Ground-state bootstrap of a loop of three Josephson junctions

Superconducting islands 1 and 2 and the ground, 0, are joined by the junctions 1–0, 1–2 and 2–0. A junction of the default area, 1, has capacitance C and Josephson energy 15, in units of e²/2C. A further capacitance C joins each of 1–0 and 2–0. H = 4nᵀc⁻¹n + V, where c is the capacitance matrix in units of C, nⱼ = −i ∂/∂φⱼ counts Cooper pairs, with no cut-off, and
  V = −15 cos φ₁ − 15 cos φ₂ − 15 cos(φ₁ − φ₂).
Bound the ground energy E₀ on both sides.

Bounds, including derived ones, are rounded outwards (lower ones down, upper ones up). Gaps and growth factors come from the printed numbers, and keep two significant digits.

Here c = [3, −1; −1, 3], so the charging energy is 1.5n₁² + n₁n₂ + 1.5n₂². The ground state is invariant under (φ₁, φ₂) → (−φ₁, −φ₂) and (φ₁, φ₂) → (φ₂, φ₁). For an angle θ, write i[H, θ] = 2κm with [θ, m] = i, and V′ = i[m, V]. The stationarity of m sin tθ is the recursion 2κt⟨m cos tθ m⟩ = ⟨V′ sin tθ⟩ − ½κt³⟨cos tθ⟩. For instance, at t = 1:
  θ = φ₁: κ = 1.5, m = (3n₁ + n₂)/3, V′ = 15 sin φ₁ + 5 sin φ₂ + 10 sin(φ₁ − φ₂)
    ⟨m cos θ m⟩ = (30 − 3⟨cos φ₁⟩ + 20⟨cos φ₂⟩ − 30⟨cos 2φ₁⟩ − 10⟨cos(φ₁ + φ₂)⟩ + 10⟨cos(φ₁ − φ₂)⟩ − 20⟨cos(2φ₁ − φ₂)⟩)/12
  θ = φ₁ − φ₂: κ = 2, m = 0.5n₁ − 0.5n₂, V′ = 7.5 sin φ₁ − 7.5 sin φ₂ + 15 sin(φ₁ − φ₂)
    ⟨m cos θ m⟩ = (30 + 15⟨cos φ₁⟩ + 15⟨cos φ₂⟩ − 4⟨cos(φ₁ − φ₂)⟩ − 15⟨cos(2φ₁ − φ₂)⟩ − 15⟨cos(φ₁ − 2φ₂)⟩ − 30⟨cos(2φ₁ − 2φ₂)⟩)/16

For a real periodic F, H is the local energy ε = (H exp F)/exp F plus a positive form in the operators ∂ⱼ − ∂ⱼF. Take
  F = 1.9 cos φ₁ + 1.9 cos φ₂ + 1.4 cos(φ₁ − φ₂)
  ∂₁F = −1.9 sin φ₁ − 1.4 sin(φ₁ − φ₂)
  ∂₂F = −1.9 sin φ₂ + 1.4 sin(φ₁ − φ₂)
  ε = −7.375 − 14.81 cos φ₁ − 14.81 cos φ₂ + 2.7075 cos 2φ₁ + 1.805 cos(φ₁ + φ₂) − 14.005 cos(φ₁ − φ₂) + 2.7075 cos 2φ₂ + 2.66 cos(2φ₁ − φ₂) + 2.66 cos(φ₁ − 2φ₂) + 1.96 cos(2φ₁ − 2φ₂)
A sum of squares proves ε ≥ −36.99, so E₀ ≥ −36.99. With more harmonics,
  F = 2.28 cos φ₁ + 2.28 cos φ₂ − 0.07 cos 2φ₁ + 1.87 cos(φ₁ − φ₂) − 0.07 cos 2φ₂ − 0.13 cos(2φ₁ − φ₂) − 0.13 cos(φ₁ − 2φ₂)
  ε = −11.41685 − 14.681 cos φ₁ − 14.681 cos φ₂ + 3.627 cos 2φ₁ + 3.06365 cos(φ₁ + φ₂) − 12.3772 cos(φ₁ − φ₂) + 3.627 cos 2φ₂ − 0.4788 cos 3φ₁ − 0.1687 cos(2φ₁ + φ₂) + 3.7082 cos(2φ₁ − φ₂) − 0.1687 cos(φ₁ + 2φ₂) + 3.7082 cos(φ₁ − 2φ₂) − 0.4788 cos 3φ₂ + 0.0147 cos 4φ₁ − 1.0028 cos(3φ₁ − φ₂) + 0.0098 cos(2φ₁ + 2φ₂) + 3.1907 cos(2φ₁ − 2φ₂) − 1.0028 cos(φ₁ − 3φ₂) + 0.0147 cos 4φ₂ + 0.0455 cos(4φ₁ − φ₂) − 0.7202 cos(3φ₁ − 2φ₂) − 0.7202 cos(2φ₁ − 3φ₂) + 0.0455 cos(φ₁ − 4φ₂) + 0.046475 cos(4φ₁ − 2φ₂) + 0.05915 cos(3φ₁ − 3φ₂) + 0.046475 cos(2φ₁ − 4φ₂)
Now ε ≥ −36.74, so E₀ ≥ −36.74.

At level L, an operator O combines products of up to L of V's exponentials, and of up to L − 1 with one nⱼ. Every state has ⟨O†O⟩ ≥ 0, and the ground state is stationary and has ⟨O†[H, O]⟩ ≥ 0 too. The least and greatest ⟨H⟩ that they allow bound E₀, by exactly checked semidefinite duals. The gap is from the lower bound to the best trial energy, relative to the zero-point energy, E₀ − min V ≈ 8.40.

L | operators | lower, from ⟨O†O⟩ alone | lower | upper | gap | seconds
1 | 9 | −36.94 | −36.91 | none | 0.037 | 0.06
2 | 33 | −36.5998 | −36.59630 | −36.03 | 6.2×10⁻⁵ | 0.1
3 | 75 | −36.59591 | −36.5957802 | −36.5933 | 3.1×10⁻⁷ | 0.8

Trial states give E₀ ≤ −35.80 (a product state) and E₀ ≤ −36.5957776 (all |nⱼ| ≤ 15). With constraints left out at level 2:

restriction | lower | distance from the best trial energy grows by
no exponential multiplies an nⱼ | −36.628 | ×62
⟨O†[H, O]⟩ ≥ 0 only at level 1, stationarity kept | −36.5996 | ×7.3
no product of two exponentials | −36.6018 | ×12
no new operator uses φ₁ or φ₂ | −36.72 | ×240
no new operator uses φ₁ − φ₂ | −36.5969 | ×2.1

The constraints bound other means too. The last two columns are uncertified.

mean of | certified at level 2, with ⟨H⟩ ≤ the trial energy | an optimum of ⟨O†O⟩ ≥ 0 at level 1 | product state
cos φ₁ | [0.90889, 0.90894] | 0.91 | 0.92
cos(φ₁ − φ₂) | [0.89478, 0.89483] | 0.90 | 0.85
n₁² | [1.58524, 1.58569] | 1.46 | 1.48
n₁n₂ | [−0.66293, −0.66257] | −0.61 | 0 within 10⁻⁴

O = −sin φ₁ − sin φ₂ has zero mean, ⟨O[H, O]⟩ ≤ 3.354 and ⟨O²⟩ ≥ 0.448, so E₁ − E₀ ≤ 7.487 (diagonalization gives 7.378). With a flux phase of π/2 on junction 1–2 instead, level 2 and a trial state put E₀ in [−31.17421, −31.17385], higher by at least 5.42. With a flux phase of π on junction 1–2 instead, level 2 and a trial state put E₀ in [−16.819, −16.772], higher by at least 19.7. The harmonic approximation min V + ½Σω, with min V ≈ −45 and ω ≈ 7.75, 9.49, gives −36.38, which is provably too high.